Certified bond orders and spin densities of a six-site cluster with eight bonds in the Hubbard model

The six sites have one orbital each, and the eight bonds are 1–2–3–4, 1–3, 2–4, 2–5, 3–5 and 3–6. The Hamiltonian is H = −Σ tᵢⱼhᵢⱼ + U Σ nᵢ↑nᵢ↓, where hᵢⱼ = Σσ (c†ᵢσ cⱼσ + h.c.) hops along a bond. The hopping tᵢⱼ is 1.5 on 1–2, 2–4 and 2–5, and 1 on the other bonds, with U = 8.

Consider the lowest state of this finite lattice model with seven electrons and total spin S = Sᶻ = 1/2, or the equal mixture if there are several. We bound its expectation values of 12 local operators X, such as h₃₆, Sᶻ₁, n₆↑n₆↓ and S₃·S₆. A bond's order is ⟨hᵢⱼ⟩/2.

Bounds are rounded outwards (lower ones down, upper ones up, after a tiny safety margin that can shift even round values). Ratios and percentages come from the printed numbers.

The one-electron levels are −3.700, −0.469, 0 (twice), 1.413 and 2.756, so seven free electrons leave an open shell, with three in the two orbitals at 0. A Lanczos vector of spin 1/2 over 300 determinants shows that the lowest doublet has ⟨H⟩ ≤ 3.3289, against 3.9653 for the best determinant found, a correlation energy of 0.6364. So that doublet's ⟨X⟩ lies between the least and greatest values over all moments that obey its ceiling on ⟨H⟩, make ⟨A†B⟩ a positive semidefinite matrix, and have ⟨A†Z⟩ = 0 for Z = Σnᵢ − 7 and the total Sᶻ − 1/2 and S⁺. They are also invariant under the six permutations of the sites that preserve H. A and B run over 1, cᵢσ, nᵢ, nᵢ↑nᵢ↓, cᵢ↑cᵢ↓ and the spins Sᵢ and the families below, together with adjoints, spin-rotated images and i ↔ j.

level | added | moments | ⟨H⟩ ≥ | room under the ceiling | room/correlation energy | seconds for all X
1 | nᵢ↓cᵢ↑ on the 6 sites | 140 | 2.3387 | 0.9902 | 156% | 1.6
2 | Sᶻᵢcⱼ↑ + S⁻ᵢcⱼ↓ on the 8 bonds; Sᶻᵢcₖ↑ + S⁻ᵢcₖ↓ on the 7 pairs i, k two bonds apart | 443 | 3.1753 | 0.1536 | 24% | 8.9
3 | nᵢcⱼ↑ on the 8 bonds; Sᶻᵢ(nⱼ↓ − ½)cⱼ↑ + S⁻ᵢ(nⱼ↑ − ½)cⱼ↓ on the 8 bonds; three-site density matrices, ρ ⪰ 0 on the 13 connected triples; c†ᵢσ cⱼσ′ and cᵢσ cⱼσ′ on the 8 bonds | 1241 | 3.3067 | 0.0222 | 3.5% | 92
4 | stationarity conditions, ⟨[H, A†B]⟩ = 0, true of any eigenstate, for A and B of the form cᵢ↑ or nᵢ↓cᵢ↑ | 1249 | 3.3090 | 0.0199 | 3.1% | 86

Each end of each interval on ⟨X⟩ has its own verified certificate.

X | level 1 | level 2 | level 3 | level 4 | symmetry-averaged trial state
h₁₂ | [0.35, 1.11] | [0.54, 0.90] | [0.674, 0.811] | [0.707, 0.778] | 0.745
h₁₃ | [−0.11, 0.93] | [0.21, 0.62] | [0.303, 0.455] | [0.338, 0.414] | 0.369
h₂₃ | [−0.78, 1.07] | [0.01, 0.70] | [0.348, 0.552] | [0.401, 0.488] | 0.461
h₃₆ | [−0.38, 1.69] | [0.42, 1.27] | [0.704, 1.048] | [0.800, 0.918] | 0.890
h₃₆ − h₁₃ | [−1.03, 1.54] | [−0.05, 0.93] | [0.302, 0.696] | [0.404, 0.573] | 0.521
Sᶻ₁ | [−0.14, 0.31] | [−0.05, 0.23] | [0.113, 0.172] | [0.118, 0.169] | 0.157
Sᶻ₂ | [−0.25, 0.43] | [−0.10, 0.26] | [−0.020, 0.118] | [−0.010, 0.103] | 0.038
Sᶻ₆ | [−0.26, 0.51] | [−0.17, 0.38] | [−0.136, 0.078] | [−0.132, 0.068] | −0.046
n₂↑n₂↓ | [0.01, 0.67] | [0.14, 0.44] | [0.231, 0.347] | [0.271, 0.309] | 0.291
n₆↑n₆↓ | [−0.01, 0.83] | [0.00, 0.32] | [0.035, 0.125] | [0.055, 0.098] | 0.067
S₂·S₃ | [−0.68, 0.68] | [−0.13, 0.14] | [0.009, 0.089] | [0.023, 0.078] | 0.052
S₃·S₆ | [−0.75, 0.75] | [−0.65, −0.07] | [−0.588, −0.427] | [−0.568, −0.444] | −0.540

Level 3 proves that ⟨h₃₆⟩ > ⟨h₁₃⟩. No level proves that the spin density on site 6 is negative, as in the trial state. Subtracting level 4's intervals of h₃₆ and h₁₃ would give [0.386, 0.580], 1.15 times as wide as bounding the difference itself. Stationarity narrows the intervals by 7% for Sᶻ₆ up to 67% for n₂↑n₂↓.

A worse trial state raises the ceiling. At level 3 the interval for h₁₃ then grows like this:

ceiling raised by | room | interval | width/√room
0 | 0.0222 | [0.303, 0.455] | 1.0
0.02 | 0.0422 | [0.274, 0.484] | 1.0
0.07 | 0.0922 | [0.226, 0.535] | 1.0
0.3 | 0.3222 | [0.097, 0.668] | 1.0

From the first row to the third, the width goes as the room to the power 0.50, near the ½ expected if the least energy at fixed ⟨X⟩ is quadratic in ⟨X⟩.